The magnetization curve of a spin-½ Heisenberg strip with three sites, one square and one hexagon per cell

Each cell n ∈ ℤ has spins aₙ, bₙ and cₙ of length ½ (ħ = 1), and

H = H₀ − h Sᶻ_total, with H₀ = Σₙ [aₙ·bₙ + bₙ·cₙ + aₙ·bₙ₊₁ + bₙ·cₙ₊₁ + cₙ·aₙ₊₂].

Bound M, the ground state's Sᶻ per cell, for h ≥ 0.

Bounds on energies, M and h are rounded outwards (lower ones down, upper ones up). Widths come from the printed bounds.

Let e(h) be the ground-state energy per cell. At h = 2.1, the translates of

K = 0.5 a₂·b₂ + 0.5 a₃·b₃ + 0.5 b₁·c₁ + 0.5 b₂·c₂ + a₂·b₃ + b₁·c₂ + c₁·a₃ − 1.1 aᶻ₂ − aᶻ₃ − 0.9 bᶻ₁ − 0.3 bᶻ₂ − 0.9 bᶻ₃ − cᶻ₁ − 1.1 cᶻ₂

add up to H. The lowest sectors of K begin at −2.295 for total Sᶻ = −½ (35 states), −2.681 for ½ (35), −2.712 for 3/2 (21) and −2.395 for 5/2 (7). So e(2.1) ≥ −2.712.

Below, L ≤ e comes in the same way from clusters of up to ten spins, with the best added operator that cancels between translates. These are separate certificates, which are not printed, and L(2.1) = −2.526 improves on the bound from K. A matrix-product state with ⟨H₀⟩ ≤ ε and magnetization m (both rounded safely) gives e ≤ U = ε − hm, rounded up. Reversing all spins shows that M ≥ 0 for h > 0. A ground state at h is a trial state at h′, so (h′ − h)M ≤ U(h) − L(h′), and the best h′ on each side gives the last column. A cluster certificate proves M = 1.5 for h > 3.265.

h | ε | m | U | L | proved M
0 | −1.6416 | 0 | −1.6416 | −1.871 | within ±0.35
0.3 | −1.6355 | 0.0356 | −1.6461 | −1.879 | 0 to 0.46
0.6 | −1.6022 | 0.1072 | −1.6665 | −1.904 | 0 to 0.58
0.9 | −1.3401 | 0.5 | −1.7901 | −1.955 | 0 to 0.62
1.2 | −1.3401 | 0.5 | −1.9401 | −2.055 | 0.06 to 0.66
1.5 | −1.3401 | 0.5 | −2.0901 | −2.2 | 0.22 to 0.73
1.8 | −1.3401 | 0.5 | −2.2401 | −2.353 | 0.31 to 0.85
2.1 | −0.8497 | 0.75 | −2.4247 | −2.526 | 0.41 to 1.00
2.4 | −0.6517 | 0.8396 | −2.6667 | −2.747 | 0.52 to 1.11
2.7 | −0.2584 | 1 | −2.9584 | −3.024 | 0.72 to 1.24
3 | 0.3718 | 1.2218 | −3.2936 | −3.332 | 0.91 to 1.36
3.3 | 1.25 | 1.5 | −3.7 | −3.7 | 1.5

The trial states stay at m ≈ 1/2 (1/3 of saturation) from h = 0.9 to 1.8, but with U − L up to 0.1649 there, M is held only loosely. The trial state at h = 0.9 has, averaged over n, ⟨aᶻₙ⟩ = 0.334, ⟨bᶻₙ⟩ = −0.167, ⟨cᶻₙ⟩ = 0.334, ⟨aₙ·bₙ⟩ = −0.339, ⟨bₙ·cₙ⟩ = −0.339, ⟨aₙ·bₙ₊₁⟩ = −0.351, ⟨bₙ·cₙ₊₁⟩ = −0.351 and ⟨cₙ·aₙ₊₂⟩ = 0.039.

At h = 1.5, the rows 0.9 and 2.1 give (−1.955 + 2.0901)/0.6 ≤ M ≤ (−2.0901 + 2.526)/0.6. That interval depends on the cluster (a run of sites in the order a₁, b₁, c₁, a₂, …) as follows.

best of up to three clusters of each length, by the sum of both L | L(0.9) | L(2.1) | M(1.5) | width, as a part of saturation | time
a₁…a₃ | −2.397 | −2.627 | 0 to 0.90 | 60% | 0.2 s
a₁…b₃ | −2.388 | −2.597 | 0 to 0.85 | 57% | 0.4 s
a₁…c₃ | −2.043 | −2.56 | 0.07 to 0.79 | 48% | 1 s
first table (up to 10 spins) | −1.955 | −2.526 | 0.22 to 0.73 | 34% | 11 s

The rounded table can't prove an exactly flat plateau, but it limits how wide one can be. A state of magnetization M has ⟨H₀⟩ ≥ L + hM for every row of the first table. To be a ground state it must lie at or below every trial energy, which is possible only between the fields listed here for chosen values of M.

M | ⟨H₀⟩ ≥ | lowest h | highest h
0 | −1.871 | 0 | (−1.3401 + 1.871)/0.5 ≤ 1.07
1/2 | −1.45 | (−1.45 + 1.6355)/(0.5 − 0.0356) ≥ 0.39 | (−0.6517 + 1.45)/(0.8396 − 0.5) ≤ 2.36
1 | −0.324 | (−0.324 + 0.8497)/(1 − 0.75) ≥ 2.10 | (0.3718 + 0.324)/(1.2218 − 1) ≤ 3.14